Closed-form bounds for a C₂₁H₁₅ radical with four hexagons in the Hubbard model

The molecule is C₂₁H₁₅, with the SMILES [CH2]c1cccc2c1c(-c1ccccc1)cc1ccccc12. Its 21 carbons, numbered in that order, have one π orbital each, and the 24 bonds are 1–2–…–14, 15–16–…–21, 2–7, 6–21, 8–15, 9–14 and 16–21. The Hamiltonian is H = −t Σ hᵢⱼ + U Σ nᵢ↑nᵢ↓, where hᵢⱼ = Σσ (c†ᵢσ cⱼσ + h.c.) hops along a bond. Here t = 1 and U = 8, so energies are in units of t.

We bracket E₀, the lowest energy of this finite lattice model with 21 π electrons, from the bond graph and its spectrum. Working figures are rounded, while bounds come from interval arithmetic.

Bounds are rounded outwards (lower ones down, upper ones up), and working figures to the nearest. Gaps and percentages come from the printed bounds.

The graph is bipartite, with the 11 atoms 1, 3, 5, 7, 9, 11, 13, 15, 17, 19 and 21 on one sublattice and 10 on the other, so by Lieb's theorem the ground state has spin 1/2. Its adjacency matrix A has one zero eigenvalue, and the others are ±x, where y = x² solves y¹⁰ − 24y⁹ + 242y⁸ − … + 216 = 0. So x = 2.51904, 2.11665, 2.00684, 1.59182, 1.41421, 1.18829, 1.10926, 1, 0.79422 and 0.58280. Dropping the repulsion gives E₀ ≥ −2Σx ≥ −28.647.

At half filling the repulsion equals 4Σ(nᵢ − 1)². Give each atom all of its repulsion and half of each hop. Its d neighbours act as one orbital with hopping √d/2, so that star's lowest energy is 2 − √(4 + d). With one of degree 1, 13 of degree 2 and seven of degree 3, E₀ ≥ −0.2361 − 13×0.4495 − 7×0.6458 = −10.6002.

Langer and Mattis's bound splits H − 42 by spin, into two copies of Tσ + 2Σsᵢ(nᵢσ − ½), where Tσ is one spin's hopping and sᵢ = 2nᵢ,−σ − 1 = ±1 is conserved. With s the diagonal matrix of those signs, each is at least −½tr√(A² + 4 − 2(As + sA)). Changing sign on one sublattice reverses only the last term, so by concavity it can be dropped:
E₀ ≥ 42 − tr√(A² + 4) ≈ 42 − 2(3.2165 + 2.9121 + 2.8333 + 2.5561 + 2.4495 + 2.3264 + 2.2870 + 2.2361 + 2.1519 + 2.0832) − 2 = −10.1042, and the certified bound is E₀ ≥ −10.105.

Counting closed walks avoids the eigenvalues. From tr A² = 48, Jensen's inequality gives E₀ ≥ 42 − 21√(16/7 + 4) ≥ −10.650. The graph has 24 bonds, 34 two-bond paths, 49 three-bond paths, seven three-armed stars and four 6-cycles, so tr A⁴ = 2×24 + 4×34 = 184 and tr A⁶ = 2×24 + 12×34 + 6×49 + 12×7 + 12×4 = 882. The Gauss rule with these moments of y = x² has nodes at the roots of 156y² − 969y + 848, 1.054 and 5.158, with weights 14.697 and 6.303. It can only overestimate √(y + 4), whose fourth derivative is negative, so E₀ ≥ −10.115, which recovers 98% of the 0.545 that Jensen lost.

For upper bounds, let the two spins fill the negative levels of −A with opposite staggered potentials ±Δ. At Δ = 3.7, with ω = √(x² + Δ²), each eigenvalue ±x contributes −x²/ω to the hopping energy and Δ/ω to the total staggered moment.

x | eigenvalues | ω | x²/ω | Δ/ω
2.51904 | 2 | 4.4761 | 1.4177 | 0.8266
2.11665 | 2 | 4.2627 | 1.0510 | 0.8680
2.00684 | 2 | 4.2092 | 0.9568 | 0.8790
1.59182 | 2 | 4.0279 | 0.6291 | 0.9186
1.41421 | 2 | 3.9611 | 0.5049 | 0.9341
1.18829 | 2 | 3.8861 | 0.3634 | 0.9521
1.10926 | 2 | 3.8627 | 0.3185 | 0.9579
1.00000 | 2 | 3.8328 | 0.2609 | 0.9654
0.79422 | 2 | 3.7843 | 0.1667 | 0.9777
0.58280 | 2 | 3.7456 | 0.0907 | 0.9878
0.00000 | 1 | 3.7000 | 0.0000 | 1.0000

The hopping energy is −11.5194, and the moment per atom is m = 0.93021. Each atom's double occupancy is (1 − mᵢ²)/4, and uneven moments only lower the total, so this spin-density wave's repulsion is at most 42(1 − m²) ≈ 5.6578, and E₀ ≤ −5.861. A self-consistent unrestricted determinant reaches −5.871, with |n↑ − n↓| = 0.97 (1), 0.94 (3, 4, 5, 10, 11, 12, 13, 14, 15, 17, 18, 19, 20) and 0.91 (2, 6, 7, 8, 9, 16, 21) on the atoms in brackets.

A product of singlets puts the six-electron ground state on the hexagons {2, 3, 4, 5, 6, 7}, {9, 10, 11, 12, 13, 14} and {16, 17, 18, 19, 20, 21} (at most −2.0481 each) and the two-electron one on 8–15 (4 − √20 = −0.4721), and leaves one electron on atom 1. The other five bonds average to zero, so E₀ ≤ −6.616.

With the product of singlets, −10.105 ≤ E₀ ≤ −6.616, a gap of 53% of that state's binding energy from separate atoms. Redoing the closed-form constructions at other U gives:

U | E₀ ≥ | ≤ spin-density wave | ≤ product of singlets | gap to the best of these
0.5 | −26.278 | −26.027 | −23.591 | 0.96%
1 | −24.164 | −23.415 | −21.364 | 3.2%
2 | −20.621 | −18.259 | −17.464 | 13%
4 | −15.602 | −11.025 | −11.834 | 32%
16 | −5.686 | −2.982 | −3.427 | 66%